Stretching zero-point energy of IBS

Consider the 2 bonds of IBS, leaving out all other motion: 1 is B–I (2.050 Å, a = 1.45 Å⁻¹); 2 is B–S (1.608 Å, a = 1.67 Å⁻¹). With Δrᵢ a bond's extension and aᵢ its Morse parameter, let xᵢ = aᵢΔrᵢ ∈ ℝ, pᵢ = −i∂/∂xᵢ and yᵢ = 1 − exp(−xᵢ). Wilson's kinetic matrix and B3LYP/def2-TZVPP force constants, rounded and without couplings under 0.4%, give symmetric matrices g and f. In cm⁻¹, H = p·gp + y·fy, with

p·gp = 3.5p₁² + 5.74p₂² − 7.4p₁p₂,
y·fy = 34500y₁² + 63600y₂² + 3700y₁y₂.

Bound its lowest eigenvalue E. All claims are about this model, not about experiment.

Bounds, including any figure marked "at least" or "at most", are rounded outwards (lower ones down, upper ones up); within lower bounds, ε and d·η/2 are rounded up, and the bonds' energies down, while the full N is shrunk slightly. The percentages below come from the printed numbers.

Uncoupled, each bond would be a Morse oscillator with energy √(gᵢᵢfᵢᵢ) − gᵢᵢ/4, in all 346.616 + 602.770 = 949.386. Since |2gᵢⱼpᵢpⱼ| ≤ ε(gᵢᵢpᵢ² + gⱼⱼpⱼ²) for ε = |gᵢⱼ|/√(gᵢᵢgⱼⱼ), and likewise for f, paying for the cross terms leaves the shares (0.174, 0.174) of the gᵢᵢ and (0.96, 0.96) of the fᵢᵢ. So E ≥ 141.86 + 246.69 = 388.55, and with one quantum in bond 1 the next level is at least 671.38.

Completing a square with any vector field F(x) gives p·gp ≥ div F − F·g⁻¹F. Take F = N(y − η) for a matrix N with diagonal d, so that div F = Σdᵢ(1 − yᵢ), and put η = f⁻¹d/2. What remains is a quadratic form, and

E ≥ tr N − d·η/2 whenever f − Nᵀg⁻¹N ⪰ 0.

For N = diag(118.5, 296.4) that matrix has the pivots 21900, 6.45, and E ≥ 414.9 − 0.44. The choice N = √(gf) makes the matrix vanish. Its trace is half the sum of the harmonic frequencies 356.9, 1327.1, which before their rounding is at least 841.98. It has d = (275.91, 566.08) and η = (0.00377, 0.00434), whose unrounded values give d·η/2 ≤ 1.75. A rounded version that passes the test exactly is N = [275.91, −271.79; −138.99, 566.07], which gives 840.23.

From above, take the product of exp(−bᵢ(1 − mᵢ)xᵢ + bᵢyᵢ), with b = (99.28, 105.3) and means ⟨y⟩ = m = (0.00479, 0.00461). Its energy is 473.73 (kinetic) + 473.52 (variances) + 2.22 (m·fm). Ritz's method multiplies it by polynomials in y. Each distance below is to the best opposite bound, 840.23 or 840.45, relative to the anharmonic correction 1.75.

method | bound | distance | time
N diagonal | ≥ 414.46 | 24300% | 20 ms
N full (4 entries) | ≥ 840.23 | 13% | 2 ms
degree 0 (1 function) | ≤ 949.5 | 6240% | 10 ms
degree 2 (6 functions) | ≤ 858.9 | 1070% | 10 ms
degree 4 (15 functions) | ≤ 844.4 | 238% | 10 ms
degree 6 (28 functions) | ≤ 841.4 | 67% | 10 ms
degree 8 (45 functions) | ≤ 840.67 | 25% | 10 ms
degree 12 (91 functions) | ≤ 840.46 | 13% | 10 ms
degree 16 (153 functions) | ≤ 840.45 | 13% | 20 ms

Temple's inequality cannot start, since 671.38 is 169 below the trial energy. So 840.23 ≤ E ≤ 840.45 for IBS, and the uncoupled value is too high by at least 100.

Relative to the diagonal, bonds 1 and 2 are coupled by −0.825 in g and 0.039 in f, and their y's have correlation −0.522 in the Ritz state. Ignoring it costs at most 430 from below (N diagonal) and at most 110 from above (a product).

Gaps and ratios use the printed bounds unless stated. Intermediate decimals and uncertified values are each rounded from full precision. The final lower bound is that of the full N, kept to eight decimals.